A strict-correlation bound on the ground state of six electrons hopping on 8 sites of a diamond lattice

A finite lattice model has six spin-½ electrons, at most two per site. With coordinates in units of 1/√3, the sites are A (6,0,0), B (0,2,0), C (4,2,0), D (2,4,0), E (1,1,1), F (5,1,1), G (3,3,1), H (2,2,2). The Coulomb pair energy 60/r is rounded to w = 60, 37, 31, 26, 24, 21, 20, 18, 16 at squared distances r² = 1, 8/3, 11/3, 16/3, 19/3, 8, 9, 32/3, 40/3. A pair on one site has w = 180. A uniform field, adding 18 per unit of the first coordinate, gives the rounded site energies v = A 108, B 0, C 72, D 36, E 18, F 90, G 54, H 36. With n_i counting the particles on site i, the Hamiltonian is Ĥ = T + Σ v_i n_i + W, where W is the total repulsion and T hops with amplitude −t = −20 along the bonds AF, BE, CF, CG, DG, EH, GH. E₀ is its lowest eigenvalue.

Bounds are rounded outwards (lower ones down, upper ones up). Gaps come from the printed numbers.

The pair energies are
    A   B   C   D   E   F   G   H
A 180  16  37  18  20  60  24  21
B     180  26  37  60  20  31  37
C         180  37  31  60  60  37
D             180  31  24  60  37
E                 180  26  37  60
F                     180  37  31
G                         180  60
H                             180

Upper bounds. Without hopping, the best configuration (list of occupied sites) is ABCDEH, with repulsion 505 and site energy 270, so E₀ ≤ 775. A trial vector from diagonalizing 3136 states of least |S_z| gives E₀ ≤ 708.24, with ⟨n⟩ = A 0.86, B 1.05, C 0.59, D 0.95, E 0.93, F 0.50, G 0.34, H 0.79 (rounding makes them total 6.01). Gaps are relative to the 66.76 that hopping gains.

Lower bounds. For any potential u, Ĥ = (T + Σ (v_i + u_i) n_i) + (W − Σ u_i n_i). The first part describes free fermions, and is at least the sum of its lowest filled levels, which are rounded down here. The second is classical, and is at least its minimum over the 784 configurations.
1. Take u = 0. The filled levels sum to −2·15.96 + 2·9.73 + 2·24.33 = 36.20. The classical minimum is 498, at ABCDFH (tied with ABDEFH). So E₀ ≥ 534.20 (gap 261%).
2. Take u = −v, which leaves bare hopping. The filled levels sum to −2·40.00 − 2·28.29 − 2·20.00 = −176.58. The classical minimum is 505 + 270 = 775, at ABCDEH. So E₀ ≥ 598.42 (gap 164%).
3. Take the mean field of the trial occupations, Σ_{j≠i} w_ij ⟨n_j⟩ + 90⟨n_i⟩, rounded and shifted: u = (0, 58, 50, 46, 79, 31, 71, 71). The filled levels sum to 2·48.25 + 2·69.78 + 2·86.41 = 408.88. The classical minimum is 505 − 304 = 201, at ABCDEH. So E₀ ≥ 609.88 (gap 147%).
4. Maximize over u, which is Kohn–Sham theory with the strictly correlated functional, and round: u = (0, 82, 51, 57, 68, 44, 74, 71). The filled levels sum to 2·58.81 + 2·78.02 + 2·93.09 = 459.84. The classical minimum is 505 − 329 = 176, at ABCDEH (tied with ABDEFG and ABDEFH). So E₀ ≥ 635.84 (gap 108%).

Before u is rounded, mixtures of the free ground states and of the classical minima share one density, A 1.00, B 1.00, C 0.42, D 1.00, E 1.00, F 0.58, G 0.54, H 0.46 (uncertified). The gap of 72.40 has two sources: the trial vector lies 44.74 above step 4's sum of levels and 27.66 above its classical minimum. Eight of the vector's likeliest configurations are
configuration | repulsion W | Σu | W − Σu above its minimum | probability
ABCDEH | 505 | 329 | 0 | 0.289
ABDEFH | 498 | 322 | 0 | 0.168
BCDEFH | 554 | 373 | 5 | 0.073
ABDEFG | 501 | 325 | 0 | 0.073
ABCDEG | 525 | 332 | 17 | 0.069
ABDEGH | 549 | 352 | 21 | 0.039
ABBCDH | 599 | 343 | 80 | 0.025
ABCEGH | 557 | 346 | 35 | 0.021

Changing the hopping, with u optimized anew and each gap relative to that hopping's gain:
t | E₀ ≥, with u = 0 | E₀ ≥, best u | E₀ ≤ | gap
1 | 605.7 | 771.588 | 774.745 | 1238%
3 | 603.4 | 761.74 | 772.78 | 497%
10 | 582.3 | 713.38 | 754.41 | 199%
20 | 534.2 | 635.84 | 708.24 | 108%
30 | 477.5 | 557.36 | 647.51 | 71%
100 | −81.2 | −27.57 | 94.87 | 18%